The monomer–dimer gas on a three-dimensional net with coordination 5 and 6

The infinite net has sites A, B, C and D in each cell (r₁,r₂,r₃). The bonds are A–A(1,0,0), A–B, A–B(0,1,0), A–D(0,0,−1), B–B(1,0,0), B–C, B–C(0,−1,0), C–C(1,0,0), C–D, C–D(0,−1,0), D–D(1,0,0) and their translates, where a bare letter means cell 0. Dimers cover bonds, no two sharing a site, with activity z = 1/4. Bound the pressure p = lim (ln Z)/N per site.

Bounds are rounded outwards (lower ones down, upper ones up). Gaps and percentages come from the printed numbers.

By Heilmann–Lieb the matching polynomial's roots are real, with squares x ≤ 4(6 − 1) = 20. So p is the mean of g(x) = ½ ln(1 + (1/4)x), whose derivatives alternate in sign. By Godsil, ⟨xᵏ⟩ counts closed walks of length 2k on the tree of self-avoiding paths.

From A or D, the paths of 1, 2, … steps number 5, 22, 102, 456, 2024, and the closed walks of 2, 4, … steps 5, 5² + 3×4 + 2×5 = 47, 5³ + 2×5×22 + 3×4² + 2×5² + 102 = 545, then 7047 and 97409.
From B or C, the paths of 1, 2, … steps number 6, 28, 126, 546, 2400, and the closed walks of 2, 4, … steps 6, 6² + 2×4 + 4×5 = 64, 6³ + 2×6×28 + 2×4² + 4×5² + 126 = 810, then 11140 and 160962.
With nine rings of 4 bonds per cell, the mean first departs from that on the tree of all non-reversing paths at k = 4: 18223/2 − 8×9/4 = 18187/2.

For k = 0, 1, …, the moments mₖ = ⟨xᵏ⟩ begin 1, 11/2, 111/2, 1355/2, 18187/2, 258371/2, 3811347/2, 57743711/2. The means of (20 − x)xᵏ begin 29/2, 109/2, 865/2, 8913/2, 105369/2, 1356073/2.

A Gauss, Radau or Lobatto rule replaces the spectrum by a few weighted nodes with the same moments up to order K, fixing none, one or both ends of x's range as nodes. The others are the roots of a polynomial that is orthogonal under the weight which vanishes at those ends. The rule integrates a Hermite interpolant of g, whose remainder has one sign, so rules with a node at 0 give lower bounds and the others upper bounds.
K = 1: Lobatto gives (29/40) g(0) + (11/40) g(20), so p ≥ 0.246.
   Gauss gives g(11/2), so p ≤ 0.433.
K = 2: Radau gives (101/222) g(0) + (121/222) g(111/11), so p ≥ 0.343.
   Radau gives (841/942) g(109/29) + (101/942) g(20) ≈ 0.296 + 0.096, so p ≤ 0.392.
K = 3: Lobatto gives 0.3816 g(0) + 0.5693 g(865/109) + (323/6575) g(20) ≈ 0 + 0.311 + 0.044, so p ≥ 0.355.
   Gauss, from the roots of 101x² − 1489x + 2584, gives 0.67449 g(2.0092) + 0.3255 g(12.73) ≈ 0.1373 + 0.2329, so p ≤ 0.371.
K = 4: Radau, from the roots of 646x² − 12413x + 45683, gives 0.2904 g(0) + 0.49664 g(4.9612) + 0.212997 g(14.2540) ≈ 0 + 0.20030 + 0.16167, so p ≥ 0.3619.
   Radau, from the roots of 3301x² − 41048x + 55823, gives 0.6002887 g(1.554196) + 0.37582266 g(10.880823) + 0.02388868 g(20) ≈ 0.0985252 + 0.2468740 + 0.0214014, so p ≤ 0.3669.
K = 5: Lobatto, from the roots of 55823x² − 943869x + 2925654, gives 0.2585 g(0) + 0.46865 g(4.0880) + 0.2609 g(12.82) + 0.01197 g(20) ≈ 0 + 0.16499 + 0.18736 + 0.01072, so p ≥ 0.3630.
   Gauss, from the roots of 26529x³ − 629087x² + 3635242x − 3052900, gives 0.4851407 g(1.008244) + 0.3660463 g(7.512979) + 0.148813 g(15.1920) ≈ 0.054528 + 0.193489 + 0.116684, so p ≤ 0.3648.
K = 6: Radau, from the roots of 152645x³ − 4290383x² + 33804104x − 64994654, gives 0.2119 g(0) + 0.401577 g(2.84755) + 0.27642 g(9.4704) + 0.11012 g(15.789) ≈ 0 + 0.10794 + 0.16781 + 0.08803, so p ≥ 0.36378.
   Radau, from the roots of 1512457x³ − 32438033x² + 164633962x − 116094226, gives 0.4433 g(0.8382) + 0.36245 g(6.4828) + 0.188233 g(14.1262) + 0.005985 g(20) ≈ 0.04217 + 0.17460 + 0.14222 + 0.00536, so p ≤ 0.36435.

Gaps are relative to the last row's midpoint, p ≈ 0.364, and K = 9 is skipped.
K | p ≥ | p ≤ | gap/p
6 | 0.36378 | 0.36435 | 0.16%
7 | 0.36391 | 0.36411 | 0.055%
8 | 0.363995 | 0.364066 | 0.020%
10 | 0.3640210 | 0.3640303 | 0.0026%
11 | 0.3640230 | 0.3640264 | 0.00093%
These rules and 11 exact moments took 2 s. The Mayer series begins 11/16 − 111/128 + 1355/768 − 18187/4096 ≈ −2.856, with growing terms. At K = 8, knowing only x ≤ 40 gives p ≤ 0.364086, and having no ceiling p ≤ 0.364107, which multiply the gap by 1.3 and 1.6.

The covered share of the sites is ρ = ⟨zx/(1 + zx)⟩. Its derivatives in x alternate too, and the rules without the top node are Padé approximants. These are the first few.
ρ ≤ 11z/(2 + 11z) ≤ 0.5790
ρ ≥ 121z/(22 + 222z) ≥ 0.3903
ρ ≤ (1111z + 5168z²)/(202 + 2978z + 5168z²) ≤ 0.4733
ρ ≥ (7106z + 64837z²)/(1292 + 24826z + 91366z²) ≥ 0.4412
ρ ≤ (291819z + 3975238z² + 6105800z³)/(53058 + 1258174z + 7270484z² + 6105800z³) ≤ 0.4544
K = 11 gives 0.450658 ≤ ρ ≤ 0.450694. The Bethe approximation, which ignores rings, gives p ≈ 0.36388, and that lies 0.039% of p below the lower bound.